Lower bounds from spin-reflection positivity for a C₁₂H₁₂ hydrocarbon with one square in the Pariser–Parr–Pople model

The molecule is C₁₂H₁₂, with the SMILES C=CC1=CC(=C(C=C)C=C)C1=C. Its 12 carbons, numbered in that order, have one π orbital each, and the 12 bonds are 1–2–…–8, 9–10, 11–12, 3–11, 5–11 and 6–9. The Hamiltonian is H = −Σ tᵢⱼhᵢⱼ + U Σ nᵢ↑nᵢ↓ + Σ Vᵢⱼ(nᵢ − 1)(nⱼ − 1), where hᵢⱼ = Σσ (c†ᵢσ cⱼσ + h.c.) hops along a bond. The hopping tᵢⱼ is 2.2 eV on 2–3, 3–11, 4–5, 5–11, 6–7 and 6–9, and 2.6 eV on the other bonds, with U = 11.13 eV. The geometry is idealized as flat, with bonds of 1.4 Å, regular rings, radial bonds from the rings and 120° angles in the chains; 1–2–3–11, 4–5–6–9, 9–6–7–8 and 5–6–9–10 are trans. The last sum has each pair of atoms once. At r Å apart, Vᵢⱼ is the Mataga–Nishimoto form U/(1 + Ur/14.4) rounded to 0.01 eV, which at the shortest distances gives 5.35 eV at 1.40 Å, 4.40 eV at 1.98 Å and 3.87 eV at 2.425 Å.

E(M) is the lowest energy of this finite lattice model with 12 π electrons and Sᶻ = M, that is, with total spin at least M. We certify these energies and the spin gap.

Bounds are rounded outwards (lower ones down, upper ones up), unless marked ≈. Differences and percentages come from the printed numbers, and errors marked < are rounded up.

Atoms 1, 3, 5, 7, 9 and 12 form one sublattice, against six in the other, and we start from half the difference, M = 0. Exchange particles and holes for the down spins, with a sign on one sublattice. A state becomes a 924×924 matrix W, indexed by the occupations a of six up electrons and b of six down holes. H acts as L(W) = TW + WT + D∘W, where T is the spinless hopping, ∘ multiplies entries, and D(a, b) = ½Σᵢⱼ Vᵢⱼ(aᵢ − bᵢ)(aⱼ − bⱼ) with Vᵢᵢ = 11.13 eV. Moving one electron from atom 1 to 2 costs D = 11.13 − 5.35 = 5.78 eV. The matrix V has no eigenvalue below 4.46 eV, so the cross term −a·Vb is minus a Gram matrix.

Replacing a Hermitian W by |W| can't raise that term and changes no other, so some lowest state has W₀ ⪰ 0 (Lieb). If W ≻ 0 and L(W) ⪰ eW, then E(0) tr(W₀W) = tr(W₀L(W)) ≥ e tr(W₀W). This matrix form of Barta's bound needs only 924×924 factorizations for 853,776 amplitudes. The Hückel levels are ±5.687, ±4.245, ±2.907, ±2.600, ±1.764 and ±0.960 eV. W = 1 has L(W) = 2T, so the lowest six give e ≈ 2×(−18.163) = −36.326 eV. The best determinant found gives −19.14058 eV and a converged Lanczos vector −22.17793 eV. Errors below are measured from the latter, as shares of the correlation energy between the two, 3.03735 eV.

The matrix exp(−βT) is a projected spin-density-wave state, and multiplying its entries by exp(−gD), a Jastrow factor, keeps it positive (β and g are in 1/eV). With tr W² = 1 and δ = 10⁻⁷ added to the diagonal, the largest e and the Rayleigh quotient bracket E(0) (a dash is below −100):

β | g = 0 | g = 0.02 | g = 0.05 | g = 0.07 | g = 0.1
0.15 | [−26.3, −15.6] | [−27.0, −14.7] | [−28.1, −13.2] | [−28.7, −12.2] | [−29.6, −10.7]
0.3 | [−78, −19.5] | [−30.2, −19.5] | [−24.3, −18.9] | [−25.0, −18.2] | [−26.2, −16.8]
0.4 | [–, −19.9] | [−64, −20.4] | [−23.4, −20.4] | [−23.8, −20.0] | [−25.0, −19.0]
0.7 | [–, −19.1] | [–, −20.4] | [−46, −21.53] | [−28.3, −21.78] | [−25.1, −21.47]
1.5 | [–, −18.2] | [–, −19.6] | [−74, −21.19] | [−55, −21.70] | [−44, −21.78]
3 | [–, −18.0] | [–, −19.5] | [–, −21.0] | [–, −21.61] | [–, −21.72]

The best lower bound here, at β = 0.4 and g = 0.05, errs by 40%, and the best upper bound, at β = 1.5 and g = 0.1, by 13%. The latter state's own lower bound is worse than that of W = 1. Lanczos vectors grown from W = 1 needn't be positive, so δ is tuned for their lower bounds.

steps | least eigenvalue of W | δ | E(0) ≥ | error | E(0) ≤ | error
4 | −0.03 | 0.1 | −28.70 | 215% | −17.354 | 159%
8 | −0.02 | 0.1 | −25.30 | 103% | −21.406 | 25%
12 | −0.009 | 0.1 | −28.56 | 210% | −22.137 | 1.3%
16 | −5×10⁻⁴ | 0.003 | −25.68 | 115% | −22.1760 | 0.064%
24 | −3×10⁻⁵ | 3×10⁻⁴ | −23.70 | 50% | −22.17792 | 0.00033%
32 | −8×10⁻⁷ | 10⁻⁵ | −22.233 | 1.8% | −22.17793 | <0.0004%

After 84 Lanczos steps, W's eigenvalues begin 0.820, 0.279, 0.226, 0.203 and 0.202, and 14 of the 924 are below 10⁻⁷. With δ = 10⁻⁹ it proves −22.17794 ≤ E(0) ≤ −22.17793 eV, in 9.5 s. Other sectors go the same way.

M | size of W | free electrons | E(M) ≥ | E(M) ≤ | E(M) − E(M − 1)
0 | 924 | −36.326 | −22.1780 | −22.1779 | –
1 | 792 | −34.406 | −20.7591 | −20.7590 | [1.4188, 1.4190]
2 | 495 | −30.878 | −18.5175 | −18.5174 | [2.2415, 2.2417]
3 | 220 | −25.678 | −15.3362 | −15.3361 | [3.1812, 3.1814]
4 | 66 | −19.864 | −11.8752 | −11.8751 | [3.4609, 3.4611]
5 | 12 | −11.374 | −6.8209 | −6.8208 | [5.0542, 5.0544]
6 | 1 | 0.000 | 0.0000 | 0.0000 | [6.8208, 6.8209]

So the ground state is a singlet, and the lowest state of higher spin is 1.4188 to 1.4190 eV above it, against 1.920 eV for free electrons.